A two-dimensional donor in a disc with a magnetic field and a flux line: Temple and Lehmann bounds

In effective atomic units, H = ½(−i∇ + A)² − 1/r acts in the 2D continuum region r < 4, with ψ = 0 at r = 4. The vector potential A_φ = 0.05r + (1/3)/r describes a uniform field B = 0.1 and a line of 1/3 flux quanta at the centre. States go as e^(imφ). The wave function is regular at r = 0. Enclose E, the lowest level with m = −3. Levels are counted within that sector.

Bounds, including intermediate ones, are rounded outwards (lower ones down, upper ones up). Gaps and percentages come from the printed numbers.

If E < ρ ≤ E₂, the second level, then (H − E)(H − ρ) ≥ 0. That gives Temple's E ≥ ⟨H⟩ − variance/(ρ − ⟨H⟩) whenever ⟨H⟩ < ρ. Here ½(m/r + A_φ)² = (32/9)/r² − 2/15 + 0.00125r², so the kinetic energy has angular momentum 8/3. The terms −2/15 + 0.00125r² are at least −2/15. Removing the wall at r = 4 lowers every level, to the Coulomb level n = 8/3 + 3/2 = 25/6, so E₂ ≥ −1²/(2·(25/6)²) − 2/15 ≥ −0.1622. A share 0.14 of the kinetic energy holds −1/r above its level n = 19/6, −(18/361)/0.14. The other 0.86 sees the empty cavity, whose second level exceeds 2.713, so E₂ ≥ 0.86·2.713 − (18/361)/0.14 − 2/15 ≥ 1.843. The tangent 1/r ≤ (295/288)/r² + 72/295 turns the empty cavity's Bessel order 8/3 into 9/4. That function's second positive zero exceeds 8.757, so E₂ ≥ 8.757²/32 − 72/295 − 2/15 ≥ 2.019. Rounding down, take ρ = 2.

Put r = 4x and write the radial function as r^(8/3) f(x). On 0 < x < 1,
  Hf = [−75x f″ − 475f′ − (600 + 320x − 48x³)f]/(2400x).
The measure is x^(19/3) dx, and f needs f(1) = 0. The first three basis functions are
  f₁ = 1 − x,  Hf₁ = −(5/96)/x + 7/60 + (2/15)x + (1/50)x² − (1/50)x³
  f₂ = x − x²,  Hf₂ = −(19/96)/x + 5/24 + (7/60)x + (2/15)x² + (1/50)x³ − (1/50)x⁴
  f₃ = x² − x³,  Hf₃ = −11/24 + (17/32)x + (7/60)x² + (2/15)x³ + (1/50)x⁴ − (1/50)x⁵
i, j | ⟨fᵢ, fⱼ⟩ | ⟨fᵢ, Hfⱼ⟩ | ⟨Hfᵢ, Hfⱼ⟩
1, 1 | 27/7700 | ≈0.00253856042 | ≈0.00425755454
1, 2 | 27/10850 | ≈0.00205790948 | ≈0.00470793908
2, 2 | 27/14756 | 1278573/706552000 | ≈0.00549020102
1, 3 | 27/14756 | 218391/128464000 | ≈0.00501526791
2, 3 | 27/19499 | ≈0.00158256586 | ≈0.00602492436
3, 3 | 27/25160 | ≈0.00144310533 | ≈0.00676033950

Alone, f₁ has ⟨H⟩ ≈ 0.724 and variance 0.6901. Subtracting 0.6901/1.276 ≈ 0.541 gives E ≥ 0.183.
The 2×2 secular equation ε² − 3.34711ε + 1.60506 ≈ 0 has roots 0.58007 and 2.7671 (rounded up), so E ≤ 0.58007. Lehmann's vector, which maximizes the Temple bound, is near
  f = 9f₁ − 7f₂ = 9 − 16x + 7x²,
  Hf = (11/12)/x − 49/120 + (23/60)x − (113/150)x² − (8/25)x³ + (7/50)x⁴,
with ⟨H⟩ ≈ 0.58196 and variance 0.005230. Subtracting 0.005230/1.418 ≈ 0.00369 gives E ≥ 0.57827.
The 3×3 secular equation ε³ − 8.86821ε² + 17.7612ε − 7.51059 ≈ 0 has roots 0.57968, 2.0904 and 6.1982 (rounded up), so E ≤ 0.57968. Lehmann's vector is near
  f = 18f₁ − 20f₂ + 5f₃ = 18 − 38x + 25x² − 5x³,
  Hf = (145/48)/x − 523/120 + (1307/480)x − (517/300)x² − (7/75)x³ + ½x⁴ − (1/10)x⁵,
with ⟨H⟩ ≈ 0.57989 and variance 0.001767. Subtracting 0.001767/1.420 ≈ 0.00124 gives E ≥ 0.57865.

More polynomials close the gap, which is given relative to Δ = E₂ − E ≈ 1.50:
functions | Ritz upper | Temple with Ritz's vector | Lehmann lower | gap/Δ | seconds
1 | 0.73 | 0.18 | 0.18 | 0.37 | 0.002
2 | 0.5801 | 0.5716 | 0.5782 | 0.0013 | 0.002
3 | 0.5797 | 0.5772 | 0.5786 | 7.3e-4 | 0.003
4 | 0.579427 | 0.579347 | 0.579407 | 1.3e-5 | 0.004
6 | 0.579423768 | 0.579423659 | 0.579423728 | 2.7e-8 | 0.008

The lower bound that each floor gives, with three functions (the last is min Hψ/ψ for a polynomial with one node):
floor | ρ | Lehmann
free atom | −0.1622 | no bound
shared kinetic energy | 1.843 | 0.57850
inverse-square tangent | 2.019 | 0.57866
local energy | 2.08 | 0.57872
At ρ = 2, raising the lower bound from 0.5786 to 0.579423728 closes 75% of the 3-function gap.

Local-energy bounds on the same level as the outer wall moves:
outer wall's r | lower | upper
2.8 | 1.5622 | 1.5623
3.6 | 0.7944 | 0.7945
4 | 0.5794 | 0.5795
5.2 | 0.2228 | 0.2229